Classical Heisenberg spins on the close-packed bilayer, with J₁, J₁′, J₂, J₃′ and J₄

The infinite close-packed bilayer consists of the integer points (x, y, z) with z = 0 or 1 and x − y ≡ z mod 3, with metric R² = x² + xy + y² + 2z². Each site has a classical unit vector S in three dimensions, and H = Σ J Sᵢ·Sⱼ, counting each pair once, with couplings labelled by symmetry class.

class | R² | example | pairs per site
1 | 3 | (0,0,0) to (1,1,0), Δz = 0 | 3
1′ | 3 | (0,0,0) to (1,0,1), Δz = ±1 | 3/2
2 | 6 | (0,0,0) to (0,2,1) | 3/2
3′ | 9 | (0,0,0) to (2,1,1), Δz = ±1 | 3
4 | 12 | (0,0,0) to (2,2,0) | 3

Bound the ground-state energy per site, E₀, for (J₁, J₁′, J₂, J₃′, J₄) = (12, −9, 4, 2, −5), (4, 4, 3, −2, 1), (−6, 6, 1, −2, 1) and (4, −4, −1, −2, 1).

Decimal bounds are rounded outwards (lower ones down, upper ones up). Gaps come from the printed bounds.

The Luttinger–Tisza method relaxes |S| = 1 on every site to ⟨|S|²⟩ = 1 on average. The energy is then a quadratic form in Fourier modes, so E₀ ≥ min λ(k), where λ is the lowest eigenvalue of Λ = ½ Σ J e^(ik·r), summed over the separations r from one sublattice to another. Here k·r = ux + vy, and the sublattices are those of (0,0,0) and (1,0,1). The nonzero upper entries are
Λ₁₁ = Λ₂₂ = J₁(cos(2u−v) + cos(u+v) + cos(u−2v)) + J₄(cos(4u−2v) + cos(2u+2v) + cos(2u−4v))
Λ₁₂ = (1/2)J₁′(e^(iu) + e^(−iv) + e^(i(−u+v))) + (1/2)J₂(e^(i(2u−2v)) + e^(2iv) + e^(−2iu)) + (1/2)J₃′(e^(i(3u−v)) + e^(i(2u+v)) + e^(i(u−3v)) + e^(i(−u−2v)) + e^(i(−2u+3v)) + e^(i(−3u+2v)))

Symmetric points of the zone, with some exact eigenvalues, are:
k₁ = (0°, 0°): (6J₁ − 3J₁′ − 3J₂ − 6J₃′ + 6J₄)/2, (6J₁ + 3J₁′ + 3J₂ + 6J₃′ + 6J₄)/2
k₂ = (120°, 0°): (−3J₁ − 3J₄)/2 (×2)
k₃ = (120°, 60°): (3J₂ + 6J₄ − 2J₁ − J₁′ − 2J₃′)/2, (J₁′ + 2J₃′ + 6J₄ − 2J₁ − 3J₂)/2

For (12, −9, 4, 2, −5), in terms of each class's mean C = ⟨Sᵢ·Sⱼ⟩, the energy per site is E = 36C₁ − (27/2)C₁′ + 6C₂ + 6C₃′ − 15C₄ ≥ −153/2. A squared sum of the spins a, b, c, … of a cluster is never negative, and averaging it over the cluster's symmetry images constrains these means. Brackets give the classes of its pairs. Elaborate squares can do better than simple ones, but are listed only where they match the best bound from λ.
On the rectangle a (2,−1,0), b (0,0,0), c (2,1,1), d (0,2,1) [ab, cd in class 1; ac, bd in 2; ad, bc in 3′], ⟨|a + b + c + d|²⟩ = 4 + 4C₁ + 4C₂ + 4C₃′, so L₁ = 1 + C₁ + C₂ + C₃′ ≥ 0.
On the regular tetrahedron a (2,−1,0), b (0,0,0), c (1,1,0), d (1,0,1) [ab, ac, bc in 1; ad, bd, cd in 1′], ⟨|a + b + c − d|²⟩ = 4 + 6C₁ − 6C₁′, so L₂ = 2 + 3C₁ − 3C₁′ ≥ 0.
On a (2,−1,0), b (0,0,0), c (3,0,0), d (1,1,0), e (2,2,0), f (1,0,1) [ab, ac, ad, bd, cd, ce, de in 1; af, bf, df in 1′; cf in 2; ae, bc in a further class 3, with R² = 9; ef in 3′; be in 4], ⟨|a − b + 2c + d + 2e + f|²⟩ = 12 + 18C₁ + 2C₁′ + 4C₂ + 4C₃′ − 4C₄, so L₃ = 6 + 9C₁ + C₁′ + 2C₂ + 2C₃′ − 2C₄ ≥ 0. So E + 71/2 = (15/8)L₁ + (83/16)L₂ + (33/16)L₃ + (87/8)(1 − C₄) ≥ 0.
In floating point, λ = 39/2, −21/2, −71/2 at the symmetric points. The least found is −71/2, at k₃.
Collinear spins at azimuth k·r + φ on the site at r (one φ for each sublattice), with k = (180°, 0°), φ = (0°, 180°), all at polar angle 90° (as whenever none is given), have C = (−1/3, 1/3, −1, 1/3, 1) and E = −71/2. So E₀ = −71/2. Relative to the size of the upper bound, the gaps were 115% (bonds) and 0 (squares). The lower bound used only ⟨|S|²⟩ = 1, so it holds for every mode. The uniform mode has eigenvalue 39/2, so at magnetization M, E ≥ −71/2 + 55M², and a field h ≥ 110, which adds −hM, saturates the spins.

For (4, 4, 3, −2, 1), E = 12C₁ + 6C₁′ + (9/2)C₂ − 6C₃′ + 3C₄ ≥ −63/2.
On a (2,−1,0), b (−2,1,0), c (0,3,0), d (1,0,1), e (−1,1,1), f (0,2,1) [de, df, ef in 1; ad, be, cf in 1′; ae, af, bd, bf, cd, ce in 3′; ab, ac, bc in 4], ⟨|d + e + f − a − b − c|²⟩ = 6 + 6C₁ − 6C₁′ − 12C₃′ + 6C₄, so L₄ = 1 + C₁ − C₁′ − 2C₃′ + C₄ ≥ 0.
On the regular octahedron a (0,0,0), b (1,1,0), c (−1,2,0), d (1,0,1), e (−1,1,1), f (0,2,1) [ab, ac, bc, de, df, ef in 1; ad, ae, bd, bf, ce, cf in 1′; af, be, cd in 2], ⟨|a + b + c + d + e + f|²⟩ = 6 + 12C₁ + 12C₁′ + 6C₂, so L₅ = 1 + 2C₁ + 2C₁′ + C₂ ≥ 0. So E + 15/2 = 3L₄ + (9/2)L₅ ≥ 0.
Here λ = 21/2, −15/2, −11/2 at the symmetric points. The least found is −15/2, at k₂.
Coplanar spins with k = (90°, 0°), φ = (0°, 180°) have C = (−1/3, −1/3, 1/3, 1/3, −1/3) and E = −15/2. So E₀ = −15/2. The gaps were 320% (bonds) and 0 (squares).

For (−6, 6, 1, −2, 1), E = −18C₁ + 9C₁′ + (3/2)C₂ − 6C₃′ + 3C₄ ≥ −75/2.
On the tetrahedron a (1,−2,0), b (3,0,0), c (−1,2,0), d (1,0,1) [ad, bd, cd in 2; ab, ac, bc in 4], L₆ = ⟨|a + b + c + 2d|²⟩ = 7 + 12C₂ + 6C₄ ≥ 0.
On the sites of L₁, ⟨|a − b + c − d|²⟩ = 4 − 4C₁ + 4C₂ − 4C₃′, so L₇ = 1 − C₁ + C₂ − C₃′ ≥ 0.
On the square a (0,0,0), b (1,1,0), c (−1,1,1), d (0,2,1) [ab, cd in 1; ac, bd in 1′; ad, bc in 2], ⟨|a − b + c − d|²⟩ = 4 − 4C₁ + 4C₁′ − 4C₂, so L₈ = 1 − C₁ + C₁′ − C₂ ≥ 0.
On (0,0,0), (1,1,0), (2,2,0) [ab, bc in 1; ac in 4], ⟨|a − 2b + c|²⟩ = 6 − 8C₁ + 2C₄, so L₉ = 3 − 4C₁ + C₄ ≥ 0. So E + 159/8 = (3/8)L₆ + 6L₇ + 9L₈ + (3/4)L₉ ≥ 0.
Here λ = −39/2, 15/2, 17/2 at the symmetric points. The least found is −19.6614, at k = (11°, −11°). A grid of N steps along each reciprocal period misses at most B(2π/N)²/8, where B sums bounds on Λ's second derivatives in those phases. With B = 196/3, the grids N = 8, 64, 8192 (refined only where needed, in interval arithmetic) have the least λ = −19.5545, −19.6611, −19.6614, and so prove E₀ ≥ −24.6, −19.740, −19.6615, in 0.5 s.
Coplanar spins with k = (11°, −11°), φ = (0°, −178.5°) have C = (0.892447, −0.963088, −0.858085, −0.757343, 0.604491) and E ≤ −19.6614. So −19.6615 ≤ E₀ ≤ −19.6614. The gaps were 91% (bonds), 1.1% (squares) and 0.00051% (Luttinger–Tisza, all from the grid and rounding).

For (4, −4, −1, −2, 1), E = 12C₁ − 6C₁′ − (3/2)C₂ − 6C₃′ + 3C₄ ≥ −57/2.
On (0,0,0), (1,1,0), (−1,2,0) [all pairs in class 1], ⟨|a + b + c|²⟩ = 3 + 6C₁, so L₁₀ = 1 + 2C₁ ≥ 0.
On the sites of L₅, ⟨|d + e + f − a − b − c|²⟩ = 6 + 12C₁ − 12C₁′ − 6C₂, so L₁₁ = 1 + 2C₁ − 2C₁′ − C₂ ≥ 0. So E + 15/2 = 3L₄ + 3L₁₀ + (3/2)L₁₁ ≥ 0.
Here λ = 3/2, −15/2, −7/2 at the symmetric points. The least found is −15/2, at k₂.
Coplanar spins with k = (120°, 0°), φ = (0°, 0°) have C = (−1/2, 0, 0, 0, −1/2) and E = −15/2. So E₀ = −15/2. The gaps were 280% (bonds) and 0 (squares).